The Hartree–Fock weight in the anthracene radical anion, from energy moments

The anthracene radical anion, C₁₄H₁₀⁻, has the SMILES c1ccc2cc3ccccc3cc2c1 when neutral, whose order numbers its heavy atoms. It is held planar, with these (y, z) in Å and their images under y → −y and z → −z: C1 (0.70, −3.70), C3 (−1.40, −2.49), C4 (−0.73, −1.24), C5 (−1.40, 0). Hydrogens lie on the outer bisectors, with C–H = 1.09 Å. Ĥ is the Coulomb Hamiltonian of 7 of its 15 valence π electrons (88 electrons in all are frozen) in 9 orbitals: π₅² π₆² π₇² π₈¹ of Hartree–Fock (ROHF) in 6-31G, and the lowest 5 of the 6 virtual π combinations closest to the STO-3G space. Its rounded integrals define a finite-basis problem, not the continuum one. Energies are in mEh, with totals counted from E(ROHF) = −535.767 Eh. The spin-averaged Fock levels are π₅ −186, π₆ −160, π₇ −92 (20% each on C12 and C5), π₈ 117 (21% each on C12 and C5), π₉ 362, π₁₀ 379, π₁₁ 467, π₁₂ 472 (14% each on C12 and C5) and π₁₃ 593. Percentages are uncertified weights of orbitals on atoms and, below, of vectors in excitations i → a of the ROHF determinant (only the largest are listed).

ψ is the lowest of 1512 ²B₃u states (in D₂h), with energy E₀. Bound w = |⟨Φ|ψ⟩|², for the ROHF determinant Φ, from its Lanczos coefficients a_k (diagonal) and b_k, which encode its energy moments, and a sharp floor under the second level. Bounds are rounded outwards. Widths are taken from the printed bounds; other table entries, intermediate steps and diagnostics use unrounded values.

As exceptions, (V/D)², the share of the variance and the share of the slack come from the printed numbers.

The second ²B₃u level (79% π₈ → π₁₂), rounded down, is β = 182. A verified Cholesky factorization of Ĥ − β plus a rank-one term proves that only ψ lies below it (this step needs the whole matrix, and is not timed below). So w is Φ's whole weight below 182. These are the heaviest excitations in ψ, each with the norm V and mean energy D of its part of ĤΦ, and the first-order weight (V/D)² (all uncertified):
excitation | coupling V | energy D | (V/D)² | weight in ψ
π₆ π₇ → π₈ π₉ | 51 | 525 | 0.0094 | 0.0064
π₇ → π₁₁ | 38 | 450 | 0.0071 | 0.0061
π₇ π₈ → π₉ π₁₀ | 36 | 500 | 0.0052 | 0.0042
π₅ π₆ → π₉ π₁₀ | 57 | 796 | 0.0051 | 0.0041
π₆ → π₁₀ | 34 | 411 | 0.0068 | 0.0039

Their V² make up 27% of the variance, b₁² = 190.39². With a₁ = 0, Cantelli's inequality gives w ≥ 182²/(182² + 190.39²) ≈ 0.477. Next, a₂ = 841.09, so the Ritz values are 420.545 ∓ √(420.545² + 190.39²) = −41.09 and 882.18. As E₀ is below the first, averaging (Ĥ − 882.18)² in Φ gives w ≤ (190.39² + 882.18²)/923.27² ≈ 0.956 (Gauss). For the other side, the pivots of the Lanczos matrix minus β start from d₁ = −182, with d₂ = 841.09 − 182 + 190.39²/182 = 858.3. Closing the chain with a* = β + b₂²/d₂ = 182 + 342.26²/858.3 = 318.5 makes β an eigenvalue, with the levels −61.1, 182 and 1038.7 (Gauss–Radau) and the lowest eigenvector (1, −0.3208, 0.2893). No spectrum with these moments has less weight below β (Chebyshev–Markov–Stieltjes), so w ≥ 1/(1 + 0.3208² + 0.2893²) ≈ 0.842.

Repeating this for 9 steps (18 ms to find a_k and b_k), the lowest levels also enclose E₀ (Lehmann, Ritz). The last column uses the uncertified w = 0.93653:
k | a_k | b_k | d_k | a* | E₀ ≥ | E₀ ≤ | w ≥ | w ≤ | width/(1 − w)
1 | 0 | 190 | −182 | −17 | −199.2 | 0 | 0.477 | 1 | 8.2
2 | 841 | 342 | 858 | 318 | −61.1 | −41.0 | 0.842 | 0.956 | 1.8
3 | 1268 | 542 | 949 | 491 | −49.1 | −45.4 | 0.915 | 0.943 | 0.44
4 | 1477 | 664 | 986 | 629 | −47.17 | −46.29 | 0.9306 | 0.9387 | 0.13
5 | 1717 | 734 | 1088 | 677 | −46.73 | −46.50 | 0.9349 | 0.9374 | 0.039
6 | 1687 | 776 | 1010 | 778 | −46.625 | −46.558 | 0.93604 | 0.93689 | 0.013
7 | 1728 | 808 | 950 | 870 | −46.600 | −46.577 | 0.93637 | 0.93670 | 0.0052
8 | 1755 | 862 | 885 | 1021 | −46.5927 | −46.5845 | 0.93647 | 0.93661 | 0.0022
9 | 1965 | 897 | 943 | 1035 | −46.5904 | −46.5873 | 0.936511 | 0.936567 | 0.00088

At k = 3, 77% of the slack is in the lower bound, whose spectrum puts 0.039 at 182. The true second level has 0.00062, and the heaviest excited levels have 0.0039 at 441 (29% π₅ π₇ → π₈ π₁₀), 0.0028 at 469 (39% π₆ π₇ → π₈ π₉) and 0.0055 at 586 (38% π₆ π₈ → π₉ π₁₁), uncertified. Lowering β to 68 or −1 would leave w ≥ 0.859 or 0.608. Knowing E₀ = −46.59 would give Eckart's w ≥ 182/228.59 ≈ 0.796, and Gordon's w ≤ 1/(1 + (46.59/190.39)²) ≈ 0.944, and then [0.921, 0.939] at k = 2, [0.9337, 0.9370] at k = 3 and [0.93589, 0.93669] at k = 4.